Moment bounds for a dimer of edge-sharing t₂g ions with four electrons

The cluster has six orbitals and four electrons, with model parameters in eV:
- ion A: orbitals xz, yz and xy at ε = 0, with xy raised by 1; U = 2, J = 0.3
- ion B: orbitals xz, yz and xy at ε = −1, with xy raised by 1; U = 2, J = 0.3
Each atom has Σ εᵢnᵢ + U Σ nᵢ↑nᵢ↓, plus Kanamori's (U − 5J/2)nᵢnⱼ − 2J Sᵢ·Sⱼ + J(c†ᵢ↑c†ᵢ↓cⱼ↓cⱼ↑ + h.c.) for each pair of its orbitals. The hopping −t Σσ (c†ᵢσ cⱼσ + h.c.) has t = 0.2 for A(xy)–B(xy); t = −0.2 for A(xz)–B(yz) and A(yz)–B(xz).

E(S) is this finite model's lowest energy with total spin S, measured from 0.2 eV, the rounded minimum without hopping. Do high-degree operators on single atoms or bilinears between atoms give the better lower bound?

Bounds are rounded outwards (lower ones down, upper ones up, after a tiny safety margin that can shift even round values). Gaps and percentages come from the printed numbers.

Writing n(s) for n electrons with spin s, the interacting atoms have these lowest energies at and near their fillings:
- A: 1(1/2) at 0; 2(0) at 1.7; 2(1) at 1.1; 3(1/2) at 4.456; 3(3/2) at 4.3
- B: 1(1/2) at −1; 2(0) at −0.3; 2(1) at −0.9; 3(1/2) at 1.456; 3(3/2) at 1.3

Without hopping, a lowest state has 2(1) on A and 2(1) on B, at 1.1 − 0.9. With it, numerical eigenvectors give E(0) ≤ −0.13313, E(1) ≤ −0.08277 and E(2) ≤ 0.0001. For certified lower bounds we minimize ⟨H⟩ over symmetric moments that make ⟨X†Y⟩ positive semidefinite for X and Y in one list for the whole cluster, in a state annihilated by Σnᵢ − 4, by the total Sᶻ − S and S⁺, and by operators that lead to an impossible sector. The list always has 1, c, c† and the bilinears within each atom.

One route adds the bilinears between atoms, which gives the D, Q and G conditions. The other makes each interacting atom's density matrix positive, and adds the spin-½ parts of its cubic operators c†cc and quintic ones c†c†ccc, with adjoints, in which just one orbital, a hopping one, appears an odd number of times. For example, with A's orbitals numbered in order, the commutator of c₁↑ with that atom's energy is 2n₁↓c₁↑ + 1.1n₂↑c₁↑ + 1.4n₂↓c₁↑ − 0.3S⁻₂c₁↓ + 0.3c†₁↓c₂↓c₂↑ + 1.1n₃↑c₁↑ + 1.4n₃↓c₁↑ − 0.3S⁻₃c₁↓ + 0.3c†₁↓c₃↓c₃↑. Spin dressing adds Sᶻc↑ + S⁻c↓, with an ion's spin and another atom's hopping electron.

constraints | moments for each S | seconds | E(0) ≥ | E(1) ≥ | gap/|E(0)|
atomic density matrices | 87, 176 | 0.1 | −0.801 | −0.401 | 502%
those + cubic | 183, 368 | 0.4 | −0.1575 | −0.0907 | 18%
those + cubic + quintic | 1183, 2368 | 35 | −0.13333 | −0.0887 | 0.15%
DQG | 71, 156 | 0.3 | −0.1661 | −0.08298 | 25%
DQG + atomic density matrices | 109, 232 | 0.4 | −0.1638 | −0.08294 | 23%
both routes | 1183, 2380 | 22 | −0.13333 | −0.08278 | 0.15%
both + spin dressing | 1271, 2592 | 32 | −0.13323 | −0.08278 | 0.075%

For the singlet, which hopping takes down to −0.133 eV, the atomic route ends within 0.2 meV, while DQG leaves 32.97 meV. The trial states put the triplet 50.36 meV above the singlet, and the table proves at least 50.35 meV. These are some uncertified optimal moments for S = 0, each rounded on its own, where a hop is Σσ (c†c + h.c.).

mean of | first row | with cubic | DQG | last row | trial state, symmetrized
electrons in A(xz) | 1.000 | 0.966 | 0.948 | 0.971 | 0.971
electrons in A(xy) | 0.000 | 0.0003 | 0.0001 | 0.0001 | 0.0001
electrons in B(xz) | 1.000 | 1.033 | 1.050 | 1.029 | 1.029
electrons in B(xy) | 0.000 | 0.002 | 0.004 | 0.001 | 0.001
spin squared on A | 2.000 | 1.851 | 1.825 | 1.885 | 1.885
spin squared on B | 2.000 | 1.851 | 1.825 | 1.885 | 1.885
hop A(xz)–B(yz) | −2.000 | −0.759 | −0.754 | −0.672 | −0.671
hop A(xy)–B(xy) | 0.000 | 0.001 | 0.001 | 0.0005 | 0.0003
spin product of A and B | −2.000 | −1.851 | −1.825 | −1.885 | −1.885

Scaling every hopping changes the comparison as follows.

S | factor | E(S) ≤ | with cubic | gap | DQG | gap
0 | 0.25 | −0.0081 | −0.0102 | 26% | −0.0123 | 52%
0 | 0.5 | −0.0329 | −0.0404 | 23% | −0.0461 | 40%
0 | 2 | −0.5246 | −0.5702 | 8.7% | −0.5692 | 8.5%
0 | 4 | −1.7438 | −1.7802 | 2.1% | −1.7826 | 2.2%
1 | 0.25 | −0.005432 | −0.00556 | 2.4% | −0.005442 | 0.18%
1 | 0.5 | −0.021504 | −0.02250 | 4.6% | −0.021539 | 0.16%
1 | 2 | −0.2936 | −0.3422 | 17% | −0.2957 | 0.72%
1 | 4 | −1.0521 | −1.436 | 36% | −1.0964 | 4.2%